Diamagnetism and the Landau bound combined

(a) A particle in the plane has H = Π² + V, where Π = p − A and ħ = 2m = 1. The field curl A is B = 3r/4 + 4, and V = 3r⁴. Enclose its lowest energy E₀ over all angular momenta.
(b) As in (a), with B = 3r + 4.
(c) As in (a), with B = 9r/2 + 4.

Bounds are rounded outwards (lower ones down, upper ones up). Gaps and percentages come from the rounded numbers as printed.

(a) As [Π₁, Π₂] = iB, Π² − B is a square. By the diamagnetic inequality also Π² ≥ div W − W² for any radial field W, with div W = W′ + W/r. Mixing them in shares θ and 1 − θ gives H ≥ U = V + θB + (1 − θ)(div W − W²).

θ = 1 has U = 3r⁴ + 3r/4 + 4, and so E₀ ≥ 4.

θ = 0 with W = r²/2 + 3r/2 has
  U = 3r⁴ + (−r⁴/4 − 3r³/2 − 9r²/4 + 3r/2 + 3) = 11r⁴/4 − 3r³/2 − 9r²/4 + 3r/2 + 3
  U − 3 = 11r⁴/4 − 3r³/2 − 9r²/4 + 3r/2 = r(r − 2/3)²(11r/4 + 7/6) + r(r − 23/24)² + 109r/1728 ≥ 0
so E₀ ≥ 3.

θ = 9/10 with W = 5r has
  U = 3r⁴ + (9/10)(3r/4 + 4) + (1/10)(10 − 25r²) = 3r⁴ − 5r²/2 + 27r/40 + 23/5
  U − 89/20 = 3r⁴ − 5r²/2 + 27r/40 + 3/20 = r(r − 7/12)²(3r + 7/2) + (9/16)(r − 1/2)² + 67r/1440 + 3/320 ≥ 0
so E₀ ≥ 89/20 = 4.45.

Upper bound. Take A azimuthal, of size r²/4 + 2r. Radial states see the potential 49r⁴/16 + r³ + 4r². The state ψ = e^(−a²r²/2) has ⟨rⁿ⁺²⟩/⟨rⁿ⟩ = (n + 2)/(2a²) and ⟨r⟩ = √π/(2a), and kinetic energy a². So ⟨H⟩ = a² + 49/(8a⁴) + 3√π/(4a³) + 4/a², which has a minimum near a = 1.74, and a = 7/4 gives E₀ ≤ 49/16 + 32/49 + 48√π/343 + 64/49 < 5.27.

So 4.45 ≤ E₀ ≤ 5.27, a gap of 18% of ⟨Π²⟩ (4.61). Numerically (uncertified) E₀ ≈ 5.250. On the same scale the lower bounds 4.00, 3.00 and 4.45 miss it by 27%, 49% and 17%, and the upper by 0.43%.

(b) θ = 1 has U = 3r⁴ + 3r + 4, and so E₀ ≥ 4.

θ = 0 with W = r²/2 + 3r/2 has
  U = 3r⁴ + (−r⁴/4 − 3r³/2 − 9r²/4 + 3r/2 + 3) = 11r⁴/4 − 3r³/2 − 9r²/4 + 3r/2 + 3
  U − 3 = 11r⁴/4 − 3r³/2 − 9r²/4 + 3r/2 = r(r − 2/3)²(11r/4 + 7/6) + r(r − 23/24)² + 109r/1728 ≥ 0
so E₀ ≥ 3.

θ = 9/10 with W = 11r/2 + 1/2 has
  U = 3r⁴ + (9/10)(3r + 4) + (1/10)(−121r²/4 − 11r/2 + 43/4 + 1/(2r)) = 3r⁴ − 121r²/40 + 43r/20 + 187/40 + 1/(20r)
  r(U − 26/5) = 3r⁵ − 121r³/40 + 43r²/20 − 21r/40 + 1/20 = (r − 1/3)²[(r − 1/3)²(3r + 4) + 37r/120 + 1/180] + 23r²/180 ≥ 0
so E₀ ≥ 26/5 = 5.2.

Upper bound. Take A azimuthal, of size r² + 2r. Radial states see the potential 4r⁴ + 4r³ + 4r². The state ψ = e^(−a²r²/2) has ⟨rⁿ⁺²⟩/⟨rⁿ⟩ = (n + 2)/(2a²) and ⟨r⟩ = √π/(2a), and kinetic energy a². So ⟨H⟩ = a² + 8/a⁴ + 3√π/a³ + 4/a², which has a minimum near a = 1.89, and a = 11/6 gives E₀ ≤ 121/36 + 10368/14641 + 648√π/1331 + 144/121 < 6.123.

So 5.200 ≤ E₀ ≤ 6.123, a gap of 16% of ⟨Π²⟩ (5.62). Numerically (uncertified) E₀ ≈ 6.0815. On the same scale the lower bounds 4.000, 3.000 and 5.200 miss it by 37%, 55% and 16%, and the upper by 0.74%.

(c) θ = 1 has U = 3r⁴ + 9r/2 + 4, and so E₀ ≥ 4.

θ = 0 with W = r²/2 + 3r/2 has
  U = 3r⁴ + (−r⁴/4 − 3r³/2 − 9r²/4 + 3r/2 + 3) = 11r⁴/4 − 3r³/2 − 9r²/4 + 3r/2 + 3
  U − 3 = 11r⁴/4 − 3r³/2 − 9r²/4 + 3r/2 = r(r − 2/3)²(11r/4 + 7/6) + r(r − 23/24)² + 109r/1728 ≥ 0
so E₀ ≥ 3.

θ = 3/4 with W = 4r + 1/4 has
  U = 3r⁴ + (3/4)(9r/2 + 4) + (1/4)(−16r² − 2r + 127/16 + 1/(4r)) = 3r⁴ − 4r² + 23r/8 + 319/64 + 1/(16r)
  r(U − 91/16) = 3r⁵ − 4r³ + 23r²/8 − 45r/64 + 1/16 = (r − 1/2)²[(r − 1/4)²(3r + 4) + r²/2] + r³/16 + r²/16 ≥ 0
so E₀ ≥ 91/16 > 5.687.

Upper bound. Take A azimuthal, of size 3r²/2 + 2r. Radial states see the potential 21r⁴/4 + 6r³ + 4r². The state ψ = e^(−a²r²/2) has ⟨rⁿ⁺²⟩/⟨rⁿ⟩ = (n + 2)/(2a²) and ⟨r⟩ = √π/(2a), and kinetic energy a². So ⟨H⟩ = a² + 21/(2a⁴) + 9√π/(2a³) + 4/a², which has a minimum near a = 1.98, and a = 2 gives E₀ ≤ 4 + 21/32 + 9√π/16 + 1 = 181/32 + 9√π/16 < 6.654.

So 5.687 ≤ E₀ ≤ 6.654, a gap of 15% of ⟨Π²⟩ (6.24). Numerically (uncertified) E₀ ≈ 6.6214. On the same scale the lower bounds 4.000, 3.000 and 5.687 miss it by 42%, 58% and 15%, and the upper by 0.52%.